Raising a lower bound a few Pauli strings at a time: two As–H σ bonds of arsine with its As–H4 bond stretched to 2.35 Å

Arsine (AsH₃, SMILES [AsH3]), with its As–H4 bond stretched from 1.50 to 2.35 Å. Bond lengths in Å: As–H2 1.50. We keep 4 electrons in 4 atom-centred combinations of RHF/def2-SVP orbitals, and freeze the other 32. They are 1 = sp(As→H2), 2 = s(H2), 3 = p(As→H4), 4 = s(H4).

Let a_p and b_p remove an up and a down electron from orbital p, and E_pq = a_p†a_q + b_p†b_q. Then H = Σ h_pq E_pq + ½ Σ (pq|rs) (E_pq E_rs − δ_qr E_ps) is defined by these rounded integrals, with h_pq = h_qp and (pq|rs) = (qp|rs) = (rs|pq). Any others are set to zero. That can drop small repulsion integrals. With that and the rounding, this H is only a model of the active space. Energies are in millihartree.
h11 = −1301, h22 = −1403, h33 = −1239, h44 = −1168, h12 = −326, h13 = −70, h14 = −12, h23 = −16, h24 = 7, h34 = −93
(11|11) = 469, (11|22) = 386, (11|33) = 375, (11|44) = 214, (22|22) = 785, (22|33) = 283, (22|44) = 187, (33|33) = 406, (33|44) = 265, (44|44) = 653
(12|12) = 15, (13|13) = 36, (23|23) = 3, (34|34) = 8
(11|12) = 23, (11|13) = 10, (11|14) = −3, (11|24) = −3, (11|34) = −8, (22|12) = 27, (22|13) = 11, (22|14) = −2, (22|23) = −5, (22|24) = −6, (22|34) = −3, (33|12) = 2, (33|13) = 15, (44|13) = 19, (44|23) = 3, (44|24) = 2, (44|34) = −2
(12|13) = 3, (13|14) = −2, (13|34) = 4

Number the spin orbitals so that c_p = a_p and c_(p+4) = b_p. The Jordan–Wigner transformation gives each a qubit, with c_j = Z_1⋯Z_(j−1)(X_j + iY_j)/2, so that its occupation is (1 − Z_j)/2. Then H is the average of this sum and its image under the exchange of up and down, j ↔ j + 4:
−2853.75 + 117 Z1 + 163.5 Z2 + 136.5 Z3 + 179.5 Z4 − 299 Y1Y2 − 299 X1X2 − 17 Y2Y3 − 17 X2X3 − 104 Y3Y4 − 104 X3X4 + 185.5 Z1Z2 + 169.5 Z1Z3 + 107 Z1Z4 + 117.25 Z1Z5 + 193 Z1Z6 + 187.5 Z1Z7 + 107 Z1Z8 − 5.5 Y1Y3 − 5.5 X1X3 + 140 Z2Z3 + 93.5 Z2Z4 + 196.25 Z2Z6 + 141.5 Z2Z7 + 93.5 Z2Z8 + 128.5 Z3Z4 + 101.5 Z3Z7 + 132.5 Z3Z8 + 163.25 Z4Z8 − 27.5 Y1Z2Y3 − 27.5 X1Z2X3 + 2 Y2Z3Y4 + 2 X2Z3X4 + 1.5 Z1Y2Y3 + 1.5 Z1X2X3 + 3 Z1Y3Y4 + 3 Z1X3X4 − 11.5 Y1Y2Z5 − 11.5 X1X2Z5 + 4 Z1Y7Y8 + 4 Z1X7X8 + Y1Z3Y4 − Y1Y2Z3 − 13.5 Y1Y2Z6 − Y1Y2Z7 + 2 Y1Z2Y4 + X1Z3X4 − X1X2Z3 − 13.5 X1X2Z6 − X1X2Z7 + 2 X1Z2X4 + 1.5 Z2Y3Y4 + 1.5 Z2X3X4 + 2.5 Y2Y3Z6 + 2.5 X2X3Z6 + 1.5 Z2Y7Y8 + 1.5 Z2X7X8 − 1.5 Y2Y3Z4 − 1.5 Y2Y3Z8 − 1.5 X2X3Z4 − 1.5 X2X3Z8 + Y3Y4Z8 + X3X4Z8 − 17.5 Y1Z2Z3Y4 − 17.5 X1Z2Z3X4 + 1.5 Z1Y2Z3Y4 + 1.5 Z1X2Z3X4 − 5 Y1Z2Y3Z5 − 5 X1Z2X3Z5 + 1.5 Z1Y6Z7Y8 + 1.5 Z1X6Z7X8 + 3.75 Y1Y2Y5Y6 + 7.5 Y1Y2X5X6 − 9.5 Y1Z2Y3Z4 − 5.5 Y1Z2Y3Z6 − 7.5 Y1Z2Y3Z7 − 9.5 Y1Z2Y3Z8 + 3.75 X1X2X5X6 − 9.5 X1Z2X3Z4 − 5.5 X1Z2X3Z6 − 7.5 X1Z2X3Z7 − 9.5 X1Z2X3Z8 + 3 Y2Z3Y4Z6 + 3 X2Z3X4Z6 + 0.75 Y2Y3Y6Y7 + 1.5 Y2Y3X6X7 − Y2Z3Y4Z8 + 0.75 X2X3X6X7 − X2Z3X4Z8 + 2 Y3Y4Y7Y8 + 4 Y3Y4X7X8 + 2 X3X4X7X8 + 1.5 Y1Z2Z3Y4Z5 + 1.5 X1Z2Z3X4Z5 + 1.5 Y1Z2Y3Y5Y6 + 1.5 X1Z2X3Y5Y6 + 1.5 Y1Z2Y3X5X6 + 2 Y1Z2Y3Y7Y8 + 2 Y1Z2Y3X7X8 + Y1Z2Z3Y4Z6 + 1.5 X1Z2X3X5X6 + 2 X1Z2X3Y7Y8 + 2 X1Z2X3X7X8 + X1Z2Z3X4Z6 + 9 Y1Z2Y3Y5Z6Y7 + 18 Y1Z2Y3X5Z6X7 + 9 X1Z2X3X5Z6X7 − Y1Z2Z3Y4Y5Z6Y7 − X1Z2Z3X4Y5Z6Y7 − Y1Z2Z3Y4X5Z6X7 − X1Z2Z3X4X5Z6X7

E₀ is the lowest energy of this finite-basis H for N↑ = 2 up and N↓ = 2 down electrons. ⟨H⟩ is linear in the moments, the expectation values of Pauli strings. As H is real, we can take the state to be real. Then strings with an odd number of Y's have moment zero, and so do those that change N↑ by an odd number. We also average the state over the exchange, so that images have the same moment. Minimizing ⟨H⟩ over all values of the moments that meet a chosen set of necessary conditions is a semidefinite program, and gives a lower bound (the moment or sum-of-squares hierarchy, or bootstrap).

The conditions that we impose are:
- Box bounds: every moment is within ±1.
- The square O†O has ⟨O†O⟩ ≥ 0 for every real combination O of the operators in a chosen basis, so that their moment matrix ⟨A†B⟩ is positive semidefinite. The basis can hold 1 and any string that is quadratic in the fermions: a single Z, or X or Y on each of two qubits with Z's between them, times i if it has one Y. The matrix has two blocks: mixed, for those that change N↑ by one, and same-spin, for the others. A moment enters the program when it first appears in H or in a condition, so a larger basis can bring new unknowns. So we test a candidate on the known part of its matrix, leaving out the operators whose products with it are new moments.
- Sum rules: ⟨(2N↑ − 4)P⟩ = ⟨(2N↓ − 4)P⟩ = 0 for every operator P that the basis can hold, where 2N↑ = 4 − Z1 − Z2 − Z3 − Z4 and 2N↓ = 4 − Z5 − Z6 − Z7 − Z8.

This H is small enough to diagonalize, so we do that first. To make a trial state, we take the main kets of the exact lowest state, and optimize and round their amplitudes. This trial state, which we don't normalize, gives an upper bound. Its kets give the qubits in order, with Z = 1 on 0 and Z = −1 on 1.
ψ = 20|01011010⟩ + 20|10100101⟩ + 19|10010110⟩ + 19|01101001⟩ + 17|01010110⟩ + 17|01100101⟩ + 15|10011010⟩ + 15|10101001⟩ + 12|01011001⟩ + 12|10010101⟩ + 10|10011001⟩ + 10|01010101⟩ + 9|01101010⟩ + 9|10100110⟩ + 8|01100110⟩ + 7|10101010⟩ + |00111100⟩ + |00111010⟩ + |00110110⟩ + |11000011⟩ + |10100011⟩ + |01100011⟩
Its energy is U ≈ −4004.796. By the gap we mean U minus the lower bound, and by a gain or loss a rise or fall of the lower bound. We also use E₀ to judge our progress and decide when to stop.

We start with these operators in the basis:
Block same-spin: all but iY1X2, iY1Z2X3, iY1Z2Z3X4, iX1Y2, iX1Z2Y3, iX1Z2Z3Y4, iY2X3, iY2Z3X4, iX2Y3, iX2Z3Y4, iY3X4, iX3Y4, iY5X6, iY5Z6X7, iY5Z6Z7X8, iX5Y6, iX5Z6Y7, iX5Z6Z7Y8, iY6X7, iY6Z7X8, iX6Y7, iX6Z7Y8, iY7X8 and iX7Y8
The bound is then −4225.8.

At each step we look for single operators or small groups that would rule out the current minimizer, and shortlist them, mainly by cheap estimates that use ψ. We try each candidate by solving again, and keep the one that raises the bound most per operator. Those that we show or work through are picked afterwards: the winner, and a sample that favours large gains and violations. Choices are made before rounding, and ties or very near ties are broken arbitrarily. Gains, losses and computed bounds follow from the rounded gaps, so a very small gain or loss shows as zero. Moments, matrix entries, weights and other diagnostics are each rounded from unrounded values, so they can disagree in the last digits, or show as zero when small. Numbers are computed in floating point unless they are called proved. Proved bounds are rounded outwards, and the windows between them come from the printed numbers. By the minimizer we mean the optimal moments, taken near their analytic centre if they aren't unique.

The dual solution is a certificate: it writes ⟨H⟩ as the bound plus nonnegative terms, such as weighted squares. A term's slack is its value in ψ, so the slacks add up to the gap and show where the bound, or ψ, falls short. In a tight certificate, an operator's square can therefore have a large weight only if the operator nearly annihilates ψ. A certificate's split into squares isn't unique, so squares that we quote in different places can come from different splits. If a square averages to −v at the minimizer, forcing it up to zero should raise the bound by about kv²/2, where k is its stiffness. A new operator often gains more than that, since it allows other squares too. One extra solve gives the stiffness of every square: 1/k = gᵀ(∇²Φ)⁻¹g, where g is the gradient of that average with respect to the independent moments, and Φ = −μ Σ log det is the interior-point solver's barrier, summed over the blocks and scalar inequalities, at the central path's point with μ = gap/200.

Step 1. The gap is 221.0. We try 29 candidates, and show 7.
Terms with most slack, taking at most one from each block: the square of Z2 + Z6 − 0.39 Z3 − 0.39 Z7 + … with weight 31 has 98.
(a) The minimizer has ⟨Z2Z6⟩ = −1.00 (−0.19 in ψ) and ⟨Y1Y2⟩ = 1.00. For O = Z2 + 0.7 iY1X2 + 0.7 Z6,
⟨O†O⟩ = 1.98 − 1.4⟨Y1Y2⟩ + 1.4⟨Z2Z6⟩ = 1.98 − 1.40 − 1.40 = −0.82, against 0.34 in ψ.
Adding iY1X2 would give the enlarged matrix the lowest eigenvalue −0.68, whose eigenvector's square has stiffness 450, which suggests a gain of 104. It gains 106.6.
(b) The minimizer has ⟨Z3Z7⟩ = −0.99 (−0.54 in ψ) and ⟨Y3Y4⟩ = 1.00 (0.83 in ψ; coefficient −104 in ⟨H⟩, counting every term with this moment). For O = Z3 + 0.7 iX3Y4 + 0.7 Z7,
⟨O†O⟩ = 1.98 − 1.4⟨Y3Y4⟩ + 1.4⟨Z3Z7⟩ = 1.98 − 1.40 − 1.39 = −0.81, against 0.063 in ψ.
Adding iX3Y4 would give eigenvalue −0.68 and stiffness 400, so we expect 92. It gains 87.8.
Gains from other candidates: iY1Z2Z3X4 → 8.6; iY7X8 → 87.8; iX7Y8 → 87.8; iX3Z4Z5Z6Z7Y8, Y4Z5Z6Z7Y8 and X4Z5Z6Z7X8 → 65.9; Y4Z5Z6Y7, iY4Z5Z6Z7X8 and iX4Z5Z6Z7Y8 → 65.9.
We keep iY1X2. To see why iY1X2 and Z1 go together, note that iY1X2|01100101⟩ = Z1|10100101⟩. These kets have amplitudes 17 and 20 in ψ, so they cancel in iY1X2 − 0.85 Z1. Its square averages to 0.059 in ψ, against 1.0 for iY1X2 alone. The new certificate has iY1X2 in the square of iY1X2 − 0.7 Z1 + 0.33 Z2 + 0.33 Z6 + …, with weight 260, and its cross terms with iY1X2 supply −169 of the coefficient −299 of ⟨Y1Y2⟩ in ⟨H⟩.

Step 2. The gap is 114.4. We try 27 candidates, and show 13.
(a) The minimizer has ⟨Z4Z8⟩ = −0.99 (−0.54 in ψ) and ⟨X3X4⟩ = 1.00 (0.83 in ψ; coefficient −104 in ⟨H⟩). For O = Z4 − 0.7 iX3Y4 + 0.7 Z8,
⟨O†O⟩ = 1.98 − 1.4⟨X3X4⟩ + 1.4⟨Z4Z8⟩ = 1.98 − 1.40 − 1.39 = −0.81, against 0.059 in ψ.
Adding iX3Y4 would give eigenvalue −0.68 and stiffness 930, so we expect 215, except that a gain can't exceed the gap. It gains 85.0.
(b) The minimizer has ⟨Y1Z2Y3X6Z7X8⟩ = 0.70 (0.01 in ψ; coefficient 0 in ⟨H⟩). For O = X6Z7X8 − 0.8 iX6Y7 − 0.6 Y1Z2Y3,
⟨O†O⟩ = 2 − 1.6⟨X3X4⟩ − 1.2⟨Y1Z2Y3X6Z7X8⟩ = 2.00 − 1.60 − 0.84 = −0.44, against 0.66 in ψ.
Adding iX6Y7 would bring in the new moment ⟨Y1X2X6Y7⟩, and give eigenvalue −0.51 and stiffness 19, so we expect 2.5. It gains 7.9.
Gains from other candidates: iY1Z2Z3X4 → 8.5; iY2Z3X4 → 1.3; iX2Z3Y4 → 1.1; iY3X4 → 84.0; iY5Z6X7 → 0.8; iY6X7 → 8.2; iY7X8 → 84.0; iX7Y8 → 84.6; iX1Z2Z3Z4Z5Z6Y7, X1Z2Z3Z4Z5Z6Z7X8 and iY4Z5X6 → 0.1; Y2Z3Z4Z5Z6Y7, iY2Z3Z4Z5Z6Z7X8 and iX3Z4Y5 → 0.1; Y2Z3Z4Z5Z6Y7, iX3Z4Y5 and X3Z4Z5X6 → 0.1.
We keep iX3Y4. Note that iX3Y4|10010101⟩ = −Z3|10100101⟩. These kets have amplitudes 12 and 20 in ψ, so they cancel in iX3Y4 + 0.6 Z3. Its square averages to 0.36 in ψ, against 1.0 for iX3Y4 alone. The new certificate has iX3Y4 in the square of Z3 + 0.87 Z1 + 0.86 Z2 + 0.8 iX3Y4 + …, with weight 110.

Step 3. The gap is 29.43. We try 25 candidates, and show 12.
Terms with most slack: the square of Y1Z2Y3 + 0.97 Y5Z6Y7 + 0.95 X5Z6X7 − 1.02 + … with weight 4.8 has 18.
(a) The minimizer has ⟨X1Z2X3X5Z6X7⟩ = −0.95 (−0.02 in ψ; coefficient 9 in ⟨H⟩) and ⟨X1X2⟩ = 0.97. For O = X1Z2X3 − 0.7 iY2X3 + 0.7 X5Z6X7,
⟨O†O⟩ = 1.98 − 1.4⟨X1X2⟩ + 1.4⟨X1Z2X3X5Z6X7⟩ = 1.98 − 1.36 − 1.33 = −0.71, against 0.58 in ψ.
Adding iY2X3 would give eigenvalue −0.57 and stiffness 3.0, so we expect 0.49. It gains 8.99.
(b) For O = X5Z6X7 + 0.7 X1Z2X3 − 0.7 iY6X7,
⟨O†O⟩ = 1.98 + 1.4⟨X1Z2X3X5Z6X7⟩ − 1.4⟨X1X2⟩ = 1.98 − 1.33 − 1.36 = −0.71, against 0.58 in ψ.
Adding iY6X7 would bring in the new moments ⟨Y1X2Y6X7⟩ and ⟨Y2X3X7Y8⟩, and give eigenvalue −0.57 and stiffness 2.9, so we expect 0.47. It gains 8.92.
Gains from other candidates: iX1Y2 and iY3X4 → 2.31; iX2Y3 → 8.17; iY5Z6X7 → 2.69; iX5Y6 → 1.48; iX5Y6 and iY7X8 → 2.05; iX5Z6Z7Y8 → 4.79; iX6Y7 → 7.52; iY7X8 → 0.58; iX1Z2Z3Z4Y5, Y2Z3Z4Y5 and iY3Z4Z5Z6X7 → 0.17; X1Z2Z3Z4Z5Z6X7, Y3Z4Y5 and iY3Z4Z5X6 → 0.17.
We keep iY2X3. Note that iY2X3|01100101⟩ = X1Z2X3|10100101⟩. These kets have amplitudes 17 and 20 in ψ, so they cancel in iY2X3 − 0.85 X1Z2X3. Its square averages to 0.059 in ψ, against 1.0 for iY2X3 alone. The new certificate has iY2X3 in the square of iY2X3 − 0.95 X1Z2X3 − 0.89 Z2 − 0.46 Z1 + …, with weight 18.

Step 4. The gap is 20.44. We try 23 candidates, and show 7.
The off-diagonal moments that lower the minimizer's energy most, relative to ψ, are ⟨Y1Z2Y3Y5Z6Y7⟩ = −0.99 (−0.02 in ψ; coefficient 9 in ⟨H⟩), ⟨Y3Y4X7X8⟩ = 0.29 (0.99 in ψ; coefficient 4 in ⟨H⟩) and ⟨X1Z2X3X5Z6X7⟩ = −0.23 (−0.02 in ψ; coefficient 9 in ⟨H⟩).
The minimizer has ⟨Y1Z2Y3Y5Z6Y7⟩ = −0.99 (−0.02 in ψ; coefficient 9 in ⟨H⟩) and ⟨Y1Y2⟩ = 0.97. For O = Y1Z2Y3 + 0.7 iX2Y3 + 0.7 Y5Z6Y7,
⟨O†O⟩ = 1.98 − 1.4⟨Y1Y2⟩ + 1.4⟨Y1Z2Y3Y5Z6Y7⟩ = 1.98 − 1.36 − 1.39 = −0.77, against 0.58 in ψ.
Adding iX2Y3 would give eigenvalue −0.53 and stiffness 7.8, so we expect 1.1. It gains 6.54.
Other candidates:
add | lowest eigenvector of the enlarged matrix | eigenvalue −v | eigenvector's square in ψ | k | kv²/2 | gain
iY2Z3X4 | 0.5 iY2Z3X4 − 0.4 X1Z2Z3X4 + 0.4 Y6Y7 + 0.4 Y2Y3 + … | −0.33 | 0.44 | 9.0 | 0.49 | 0.85
iY5Z6X7 | 0.5 iY5Z6X7 − 0.5 X6X7 + 0.3 Y5Z6Z7Y8 − 0.3 X2X3 + … | −0.44 | 0.56 | 2.7 | 0.26 | 0.82
iY5Z6Z7X8 | 0.5 iY5Z6Z7X8 − 0.5 X6Z7X8 + 0.4 Y5Z6Y7 + 0.4 Y1Z2Y3 + … | −0.52 | 0.59 | 4.6 | 0.62 | 3.21
iX5Z6Y7 | 0.6 Y6Y7 + 0.5 iX5Z6Y7 + 0.4 Y2Y3 + 0.3 X2X3 + … | −0.36 | 0.45 | 9.2 | 0.60 | 1.03
iX6Y7 | 0.6 Y5Z6Y7 + 0.5 iX6Y7 + 0.4 Y1Z2Y3 − 0.3 X6Z7X8 + … | −0.53 | 0.55 | 7.8 | 1.1 | 5.03
iY1Z2Z3Z4X5, Y1Z2Z3Z4Z5Y6, iX3Z4Z5Z6Y7 | 0.7 iY1Z2Z3Z4X5 + 0.5 iX3Z4Z5Z6Y7 + 0.5 Y1Z2Z3Z4Z5Y6 | −0.38 | 0.30 | 97 | 7.0 | 3.56
We keep iX2Y3. Note that iX2Y3|01100101⟩ = −Y1Z2Y3|10100101⟩. These kets have amplitudes 17 and 20 in ψ, so they cancel in iX2Y3 + 0.85 Y1Z2Y3. Its square averages to 0.059 in ψ, against 1.0 for iX2Y3 alone. The new certificate has iX2Y3 in the square of Y1Z2Y3 + 0.94 X1Z2X3 + 0.94 iX2Y3 − 0.23 Z3 + …, with weight 18, and its cross terms with iX2Y3 supply −8.0 of the coefficient −17 of ⟨X2X3⟩ in ⟨H⟩.

Step 5. The gap is 13.90. We try 21 candidates, and show 11.
(a) The minimizer has ⟨Y2Y3Y6Y7⟩ = −0.90 (0.02 in ψ; coefficient 0.75 in ⟨H⟩) and ⟨X1X2⟩ = 0.96. For O = Y2Y3 + 0.7 iX1Z2Y3 + 0.7 Y6Y7,
⟨O†O⟩ = 1.98 − 1.4⟨X1X2⟩ + 1.4⟨Y2Y3Y6Y7⟩ = 1.98 − 1.34 − 1.26 = −0.62, against 0.64 in ψ.
Adding iX1Z2Y3 would give eigenvalue −0.41 and stiffness 3.3, so we expect 0.28. It gains 1.12.
(b) For O = Y2Z3Z4Z5Z6Y7 + 0.7 iX1Z2Z3Z4Z5Z6Y7 − 0.7 X3Z4Z5X6,
⟨O†O⟩ = 1.98 − 1.4⟨X1X2⟩ + 1.4⟨Y2Y3Y6Y7⟩ = 1.98 − 1.34 − 1.26 = −0.62, against 0.64 in ψ.
Adding iX1Z2Z3Z4Z5Z6Y7, Y2Z3Z4Z5Z6Y7 and X3Z4Z5X6 would give eigenvalue −0.32 and stiffness 4.2, so we expect 0.22. They gain 0.10.
Gains from other candidates: iY1Z2X3 → 0.89; iY1Z2Z3X4 → 0.42; iX1Y2 → 0.46; iY3X4 → 0.41; iY5Z6X7 → 0.78; iX5Z6Y7 → 1.02; iY6Z7X8 → 0.70; X1Z2Z3Z4Z5X6, iY2Z3Z4Z5X6 and iX3Z4Z5Z6Y7 → 0.10; Y2Z3Z4Y5, iY2Z3Z4Z5X6 and iX3Z4Z5Z6Y7 → 0.10.
We keep iX1Z2Y3.

Step 6. The gap is 12.78. We try 19 candidates, and show 7.
Terms with most slack: the square of Z2 + 0.99 Z1 + 0.73 Z3 − 0.95 + … with weight 16 has 5.3.
(a) The minimizer has ⟨X2X3X6X7⟩ = −0.97 (0.02 in ψ; coefficient 0.75 in ⟨H⟩) and ⟨Y1Y2⟩ = 0.96. For O = X2X3 − 0.7 iY1Z2X3 + 0.7 X6X7,
⟨O†O⟩ = 1.98 − 1.4⟨Y1Y2⟩ + 1.4⟨X2X3X6X7⟩ = 1.98 − 1.34 − 1.36 = −0.72, against 0.64 in ψ.
Adding iY1Z2X3 would give eigenvalue −0.53 and stiffness 1.6, so we expect 0.22. It gains 0.77.
(b) For O = Y3Z4Z5Y6 − 0.7 X2Z3Z4Z5Z6X7 + 0.7 iY3Z4X5,
⟨O†O⟩ = 1.98 + 1.4⟨X2X3X6X7⟩ − 1.4⟨Y1Y2⟩ = 1.98 − 1.36 − 1.34 = −0.72, against 0.64 in ψ.
Adding X2Z3Z4Z5Z6X7, iY3Z4X5 and Y3Z4Z5Y6 would give eigenvalue −0.37 and stiffness 5.6, so we expect 0.38. They gain 0.38.
Gains from other candidates: iY1Z2Z3X4 → 0.33; iX1Y2 → 0.32; iY5Z6X7 → 0.59; iY6Z7X8 → 0.04; X2Z3Z4X5, iX2Z3Z4Z5Y6 and iY3Z4Z5Z6X7 → 0.38.
We keep iY1Z2X3. The new certificate has iY1Z2X3 in the square of Z2 + 0.66 Z1 + 0.39 Z3 − 0.19 iY1Z2X3 + …, with weight 53, and its cross terms with iY1Z2X3 supply −13 of the coefficient −27.5 of ⟨X1Z2X3⟩ in ⟨H⟩.

Step 7. The gap is 12.01. We try 17 candidates, and show 7.
Off the diagonal, the energy is lowered most by ⟨Y3Y4X7X8⟩ = 0.29 (0.99 in ψ; coefficient 4 in ⟨H⟩), ⟨X1Z2X3X5Z6X7⟩ = −0.24 (−0.02 in ψ; coefficient 9 in ⟨H⟩), ⟨Y1Z2Y3Y5Z6Y7⟩ = −0.22 (−0.02 in ψ; coefficient 9 in ⟨H⟩) and ⟨Y3Y4Y7Y8⟩ = 0.29 (0.99 in ψ; coefficient 2 in ⟨H⟩).
Gains from some candidates: iY1Z2Z3X4 → 0.27; iX1Z2Z3Y4 → 0.24; iX2Z3Y4 → 0.07; iY1Z2Z3Z4X5, X2Z3Z4X5 and iX4Z5Z6Z7Y8 → 0.00; Y1Z2Z3Z4Z5Y6, iX2Z3Z4Z5Y6 and iY4Z5Z6Z7X8 → 0.00; iY1Z2Z3Z4Z5Z6Z7X8, X2Z3Z4Z5Z6Z7X8 and Y4Z5Y6 → 0.00; Y1Z2Z3Z4Z5Z6Z7Y8, iX2Z3Z4Z5Z6Z7Y8 and X4X5 → 0.00.
A larger group can help where its members can't. So when progress is slow, we may also add many of a block's operators at once, and repeatedly drop those that the certificate needs least. Of the groups along the way that are small enough for one step (never over 14) and keep over 15% of the gain that the pruning starts with, we take the one that gains most per operator. Blocks that lack fewer than four operators are left out. A dash means that the operators added gain too little to be worth pruning, or that pruning left no such group. In block mixed the pruning starts from only 40 of the missing operators.
block | missing operators | gain from all | group left by pruning | its gain | per operator
same-spin | 18 | 0.57 | – | – | –
mixed | 64 | 9.89 | Y1Z2Z3Z4Z5Y6, iY2Z3Z4Z5X6, X2Z3Z4X5, iX2Z3Z4Z5Y6 | 1.19 | 0.30
We keep Y1Z2Z3Z4Z5Y6, iY2Z3Z4Z5X6, X2Z3Z4X5 and iX2Z3Z4Z5Y6.

Step 8. The gap is 10.82. We try 29 candidates, and show 6.
Gains from some candidates: iY1Z2Z3X4 → 0.36; iX1Y2 → 0.33; iX1Z2Z3Y4 → 0.31; iY5Z6Z7X8 → 0.17; iX5Z6Z7Y8 → 0.24; X1Z2Z3Z4Z5X6 and Y2Z3Z4Y5 → 0.21.
We again add many operators at once and prune them. In block mixed the pruning starts from only 40 of the missing operators.
block | missing operators | gain from all | group left by pruning | its gain | per operator
same-spin | 18 | 1.01 | iY5X6, iY5Z6Z7X8, iX5Y6, iY7X8 | 0.67 | 0.17
mixed | 60 | 8.70 | Y1Z2Z3Z4Y5, X1Z2Z3Z4Z5X6, iY2Z3Z4X5, Y2Z3Z4Y5, Y2Z3Z4Z5Y6, iX2Z3Z4Y5, X3Z4Z5Z6X7 | 0.53 | 0.076
We keep iY1Z2Z3X4.

Step 9. The gap is 10.46. We try 29 candidates, and show 6.
add | eigenvector | −v | in ψ | k | kv²/2 | gain
iX1Y2 | 0.6 iX1Y2 − 0.3 Z2 + 0.3 Z1 + 0.3 X2Z3X4 + … | −0.011 | 0.056 | 49 | <0.01 | 0.34
iX1Z2Z3Y4 | 0.7 Y2Z3Y4 + 0.5 iX1Z2Z3Y4 + 0.4 Y6Z7Y8 + 0.2 X5Z6X7 + … | −0.077 | 0.095 | 5.8 | 0.02 | 0.15
iY3X4 | 0.6 iY3X4 + 0.5 iY1X2 + 0.3 Z2 − 0.3 Z1 + … | −0.036 | 0.015 | 210 | 0.14 | 0.27
iX6Z7Y8 | 0.6 Y5Z6Z7Y8 + 0.5 iX6Z7Y8 + 0.4 Y1Z2Z3Y4 + 0.2 X2X3 + … | −0.088 | 0.11 | 5.9 | 0.02 | 0.05
iY1Z2Z3Z4X5, X4Z5Z6X7, iX4Z5Z6Z7Y8 | 0.7 iY1Z2Z3Z4X5 + 0.6 Y1Z2Z3Z4Z5Y6 + 0.4 iX4Z5Z6Z7Y8 − 0.2 X4Z5Z6X7 | −0.066 | 0.10 | 5.0 | 0.01 | 0.01
X1Z2Z3Z4Z5X6, Y2Z3Z4Y5 | 0.8 iY2Z3Z4Z5X6 − 0.4 X1Z2Z3Z4Z5X6 + 0.4 Y2Z3Z4Y5 + 0.2 iX2Z3Z4Z5Y6 | −0.015 | 0.0031 | 2000 | 0.23 | 0.19
We keep iX1Y2. Note that iX1Y2|01100101⟩ = Z2|10100101⟩. These kets have amplitudes 17 and 20 in ψ, so they cancel in iX1Y2 − 0.85 Z2. Its square averages to 0.059 in ψ, against 1.0 for iX1Y2 alone. The new certificate has iX1Y2 in the square of Z2 − 0.6 iX1Y2 + 0.48 iY1X2 + 0.31 Z6 + …, with weight 164, and its cross terms with iX1Y2 supply −196 of the coefficient −299 of ⟨X1X2⟩ in ⟨H⟩.

Step 10. The gap is 10.12. We try 48 candidates, and show 10.
add | eigenvector | −v | in ψ | k | kv²/2 | gain
iX1Z2Z3Y4 | 0.6 Y2Z3Y4 + 0.5 iX1Z2Z3Y4 + 0.3 Y5Z6Z7Y8 + 0.3 X6X7 + … | −0.044 | 0.10 | 11 | 0.01 | 0.15
iX2Z3Y4 | 0.7 Y1Z2Z3Y4 + 0.5 iX2Z3Y4 + 0.4 Y5Z6Z7Y8 + 0.2 X6X7 + … | −0.095 | 0.10 | 4.9 | 0.02 | 0.05
iY3X4 | 0.6 iY3X4 + 0.6 iY1X2 + 0.3 iX3Y4 + 0.3 Z2 + … | −0.032 | 0.0082 | 260 | 0.13 | 0.14
iY5X6, iY7X8 | 0.5 iY5X6 + 0.5 iY7X8 − 0.3 Z7 + 0.3 Z8 + … | −0.027 | 0.0086 | 320 | 0.12 | 0.12
iX6Z7Y8 | 0.7 Y5Z6Z7Y8 + 0.5 iX6Z7Y8 + 0.4 Y1Z2Z3Y4 + 0.2 X2X3 + … | −0.092 | 0.10 | 5.3 | 0.02 | 0.02
iY1Z2Z3Z4X5, Y2Z3Z4Y5, iX4Z5Z6Z7Y8 | 0.7 iY1Z2Z3Z4X5 − 0.7 X2Z3Z4X5 + 0.2 iX4Z5Z6Z7Y8 − 0.1 Y2Z3Z4Y5 | −0.053 | 0.066 | 12 | 0.02 | 0.14
iY1Z2Z3Z4X5, Y4Z5Z6Y7, iX4Z5Z6Z7Y8 | 0.7 iY1Z2Z3Z4X5 − 0.7 X2Z3Z4X5 + 0.2 iX4Z5Z6Z7Y8 − 0.06 Y4Z5Z6Y7 | −0.035 | 0.089 | 11 | 0.01 | 0.00
iY1Z2Z3Z4X5, X4Z5Z6X7, iX4Z5Z6Z7Y8 | 0.7 iY1Z2Z3Z4X5 + 0.6 Y1Z2Z3Z4Z5Y6 + 0.4 iX4Z5Z6Z7Y8 − 0.2 X4Z5Z6X7 | −0.059 | 0.092 | 5.1 | 0.01 | 0.00
iX1Z2Z3Z4Y5, Y2Z3Z4Y5 | 0.8 Y2Z3Z4Y5 + 0.4 iX1Z2Z3Z4Y5 + 0.4 iY2Z3Z4Z5X6 + 0.2 X2Z3Z4X5 | −0.0043 | 0.0032 | 4000 | 0.04 | 0.05
X1Z2Z3Z4Z5X6, Y2Z3Z4Y5 | 0.8 iY2Z3Z4Z5X6 − 0.4 X1Z2Z3Z4Z5X6 + 0.4 Y2Z3Z4Y5 + 0.2 iX2Z3Z4Z5Y6 | −0.0051 | 0.0030 | 3600 | 0.05 | 0.07
We keep iX1Z2Z3Y4.

With 13 operators added, the bound is −4014.77 and the gap is 9.97. We stop here, after trying two more steps and undoing them, because they gain little per operator. The first one's best candidate, iY3X4, would gain only 0.10. Adding many operators at once and pruning them gives no better small group.

Gains from completing one block: same-spin → 0.16; mixed → 7.87.
Putting every allowed operator into the basis would leave a gap of 1.625.

The sum-of-squares certificate for the conditions that we chose, rounded to rational numbers and verified in exact arithmetic, proves E₀ ≥ −4014.77. These are some of its main squares:
weight | operator | slack
272 | Z2 + 0.45 Z6 + 0.37 Z1 + 0.34 Z3 + … | 0.7
109 | Z1 + 0.59 Z3 + 0.5 Z5 + 0.49 iX1Y2 + … | 0.7
50 | iX2Z3Z4Z5Y6 + 0.49 Y1Z2Z3Z4Z5Y6 − 0.49 X2Z3Z4X5 + 0.22 iY2Z3Z4Z5X6 | 0.2
42 | Z3 + 0.8 iX3Y4 + 0.59 Z7 − 0.41 Y1Y2 + … | 0.4
18 | X1Z2X3 + 0.99 Y1Z2Y3 + 0.93 iX2Y3 − 0.89 iY2X3 + … | 2.6
8.3 | Z5 + 0.99 Z6 + 0.37 X3X4 + 0.34 iY1Z2X3 + … | 0.4

With the trial state, we have proved −4014.77 ≤ E₀ ≤ −4004.79, a window of 9.98. Our earlier diagonalization gave E₀ ≈ −4005.52, so the lower bound is off by 9.25 and the upper by 0.73.